Bose–Hubbard model on the breathing kagome lattice at filling 2

Each site of the infinite breathing kagome lattice (up and down triangles share corners) holds any number of bosons, n = b†b. A site has 2 up bonds and 2 down bonds.
H = −Σ_up K_ij − 3 Σ_down K_ij + Σ u_i, with K_ij = b_i†b_j + h.c. and u = 30n(n − 1).
Bound e, the lowest energy per site at mean density ⟨n⟩ = 2.

Bounds and percentage ranges are rounded outwards (lower ends down, upper ends up). Gaps and other percentages come from the printed numbers.

Anderson's bound writes H as a sum of overlapping cluster Hamiltonians h, each at least its lowest level. A chemical potential handles the density: replacing u by v = u − 70n shifts e by −140. Each h conserves N = Σ n, so small N can be diagonalized (levels at or near the minimum are rounded down, to certified floors). For the tail of large N, h is bounded by a sum of one-site floors, since ±K_ij ≤ n_i + n_j.
An up bond has h = −K₁₂ + (1/8)(v₁ + v₂). On |2, 2⟩, |3, 1⟩, |4, 0⟩ (symmetrized) it is [−20, −2√3, 0; −2√3, −25/2, −2; 0, −2, 10]. For N = 0…4 the lowest levels are 0, −9.75, −18, −20.925, −21.3723. For whole n the floor is 3.75n² − 13.5n ≥ 5n − 22 on each end, so h ≥ 5N − 44, which is at least −19 from N = 5 on.
A down bond has 3 times the h of an up bond.
So e ≥ 140 − 21.3723 − 64.1169 ≥ 54.510.

For the star of bonds around a site, let h be 0.71u − 61.1n at the centre, plus the mean of 0.04u − 2.6n − K over its 2 up neighbours, plus the mean of 0.25u − 20.7n − 3K over its 2 down neighbours. For N = 0…13 the lowest levels are 0, −61.197, −80.65, −91.819, −101.9, −105.917, −108.486, −109.988, −111.253, −111.628, −111.6799, −110.957, −109.836, −108.078, and none is below −105.867 from there to N = 16. For whole n the floor is 21.3n² − 86.4n ≥ 3n − 93.6 on the centre, 0.6n² − 2.4n ≥ 3n − 12 on each of 2 tips and 3.75n² − 15.6n ≥ 3n − 22.2 on each of 2 tips, so h ≥ 3N − 162, which is at least −111 from N = 17 on. The stars add up to H with u replaced by u − 84.4n, so e ≥ 168.8 − 111.6799 ≥ 57.120.

Trial states bound e from above. The best Gutzwiller product of one-site states that was found has probabilities P(0), P(1), … ≈ <0.001, 0.069, 0.861, 0.069, 0.001, <0.001, … with |⟨b⟩| = 0.78. From its unrounded amplitudes, on-site energy 64.2462 and hopping −4.9189 give e ≤ 59.328. Products of clusters of 2 sites, holding 1/6 of the up bonds and 1/3 of the down bonds, give 59.002. Those of 3 sites, holding all the down bonds, give 57.849.

In the table, a cluster's bonds first have equal weights within a class, each with its share of its ends. Then each u, n and bond gets its own weight. The chemical potential is optimized for every entry. Sectors up to the listed N are certified one by one, on symmetric states, which hold the lowest level by Perron–Frobenius. A double star is a bond and every bond that touches it. A star's rim is the bonds among its tips. 'With all neighbours' adds every adjacent site, and all bonds among them. An asterisk means that the tail's floor is reached, so a higher N could do better. Gaps from the reweighted bounds to 57.849 are relative to T = 4.48, the size of the hopping energy in the cluster product.
clusters | sites | N ≤ | states in the largest sector | e ≥ (equal) | e ≥ (reweighted) | gap | seconds
bonds | 2, 2 | 24 | 13 | 54.510 | 54.510 | 75% | 0.1
triangles | 3, 3 | 9 | 12 | 56.116 | 56.116 | 39% | 0.07
stars | 5 | 18 | 2200 | 56.846 | 57.121 | 16% | 2
stars with their rims | 5 | 18 | 2200 | 56.757 | 57.149 | 16% | 2
double stars | 7, 7 | 20 | 36617 | 57.036 | 57.302* | 12% | 47
bonds with all neighbours | 7, 7 | 20 | 36617 | 56.922 | 57.308* | 12% | 34

For the bonds with all neighbours, leaving the weights of n, of u or of the bonds unoptimized gives 57.047, 56.996 or 56.986. With all weights free, also making equivalent sites agree on every P(n) up to n = 5 gives 57.322. Thus 57.322 ≤ e ≤ 57.849, and the Gutzwiller bound is too high by 33% to 45% of T.

With the hopping scaled by s, using reweighted stars with their rims:
s | e ≥ | Gutzwiller e ≤ | its largest |⟨b⟩|
1/4 | 59.862 | 60.000 | 0
1/2 | 59.397 | 60.000 | 0
3/4 | 58.515 | 60.000 | 0
5/4 | 55.305 | 57.748 | 0.97
3/2 | 53.060 | 55.676 | 1.06
2 | 47.757 | 50.705 | 1.16
As e is concave in s, the true hopping energy at s = 1 is at least (53.06 − 57.849)/0.5 = −9.578 and at most (57.849 − 59.397)/0.5 = −3.096.